Bazley's bounds for two particles in a two-dimensional trap, with dipolar repulsion

Two particles in ℝ² have H = ½(p₁² + p₂² + r₁² + r₂²) + V in oscillator units, with V = 20/r³ at distance r. E is the lowest level with relative angular momentum 3 (as for polarized fermions) and an unexcited centre of mass.

Bounds are rounded outwards (lower ones down, upper ones up). Gaps come from the printed numbers.

Write the state as f(r) times the free r³ exp(−r²/4). On f, H = 5 + K + V, and means ⟨…⟩ have the weight r⁷ exp(−r²/2). Here Krᵏ = k rᵏ − k(k + 6) rᵏ⁻², so Kr² = −16 + 2r² and Kr⁴ = −40r² + 4r⁴. ⟨Krᵏ⟩ = 0 and ⟨r⟩ = μ = (35/16)√(π/2) ≈ 2.741625 give ⟨r⁻³⟩ = (1/35)μ, ⟨r⁻¹⟩ = (1/7)μ, ⟨r²⟩ = 8, ⟨r³⟩ = 9μ, ⟨r⁴⟩ = 80, ⟨r⁵⟩ = 99μ, ⟨r⁶⟩ = 960, ⟨r⁷⟩ = 1287μ, ⟨r⁸⟩ = 13440, ⟨r⁹⟩ = 19305μ and ⟨r¹¹⟩ = 328185μ.

K has eigenfunctions f₀ = 1, f₁ = 1 − (1/8)r² and f₂ = 1 − (1/4)r² + (1/80)r⁴, at 0, 2 and 4, and ⟨f₁²⟩ = ⟨1 − (1/4)r² + (1/64)r⁴⟩ = 1 − 2 + 5/4 = 1/4 and ⟨f₂²⟩ = ⟨1 − (1/2)r² + (7/80)r⁴ − (1/160)r⁶ + (1/6400)r⁸⟩ = 1 − 4 + 7 − 6 + 21/10 = 1/10. If P projects on the first n, Schwarz's inequality gives Bazley's V ≥ P(PV⁻¹P)⁻¹P. K plus this smaller operator is an n × n matrix with all other levels untouched, so its levels are lower bounds. V⁻¹ = r³/20 needs
⟨f₀|r³|f₀⟩ = ⟨r³⟩ = 9μ
⟨f₀|r³|f₁⟩ = ⟨r³ − (1/8)r⁵⟩ = 9μ − (99/8)μ = −(27/8)μ
⟨f₁|r³|f₁⟩ = ⟨r³ − (1/4)r⁵ + (1/64)r⁷⟩ = 9μ − (99/4)μ + (1287/64)μ = (279/64)μ
⟨f₀|r³|f₂⟩ = ⟨r³ − (1/4)r⁵ + (1/80)r⁷⟩ = 9μ − (99/4)μ + (1287/80)μ = (27/80)μ
⟨f₁|r³|f₂⟩ = ⟨r³ − (3/8)r⁵ + (7/160)r⁷ − (1/640)r⁹⟩ = 9μ − (297/8)μ + (9009/160)μ − (3861/128)μ = −(1269/640)μ
⟨f₂|r³|f₂⟩ = ⟨r³ − (1/2)r⁵ + (7/80)r⁷ − (1/160)r⁹ + (1/6400)r¹¹⟩ = 9μ − (99/2)μ + (9009/80)μ − (3861/32)μ + (65637/1280)μ = (3501/1280)μ.
Normalized, V⁻¹ ≈ [[1.234, −0.9253, 0.1463], [−0.9253, 2.390, −1.719], [0.1463, −1.719, 3.749]], which is inverted before rounding.
n = 1 gives the level 20/(9μ) ≈ 0.811 < 2, so E − 5 ≥ 0.810.
For n = 2, inverting and adding K gives [[1.142, 0.442], [0.442, 2.589]], with lowest eigenvalue 1.8655 − √(0.7235² + 0.442²) ≈ 1.018 < 4, so E − 5 ≥ 1.017.
For n = 3, inverting and adding K gives [[1.3016, 0.6972, 0.2689], [0.6972, 2.9976, 0.4302], [0.2689, 0.4302, 4.4535]], with lowest eigenvalue 1.048 < 6, so E − 5 ≥ 1.048.

From above, ⟨1/r³ − (1/8)/r⟩ = (1/35)μ − (1/56)μ = (3/280)μ and ⟨1/r³ − (1/4)/r + (1/64)r⟩ = (1/35)μ − (1/28)μ + (1/64)μ = (19/2240)μ give the Ritz matrix [[1.567, 1.175], [1.175, 3.860]], with lowest eigenvalue 2.7135 − √(1.1465² + 1.175²) ≈ 1.072. Here are the bounds on E − 5, with gaps relative to V's shift of this level, about 1.06.
n | lower | upper | gap
1 | 0.810 | 1.567 | 71%
2 | 1.017 | 1.072 | 5.2%
4 | 1.0544 | 1.0573 | 0.27%
8 | 1.056807 | 1.056845 | 0.0036%
16 | 1.0568332 | 1.0568402 | 0.00066%
32 | 1.05683661 | 1.05683734 | 6.9×10⁻⁵%
Inner projections and Rayleigh–Ritz on 12 powers of r, odd ones included (60 ms), give 1.056837103 ≤ E − 5 ≤ 1.056837159. Altogether 6.056837103 ≤ E ≤ 6.056837159.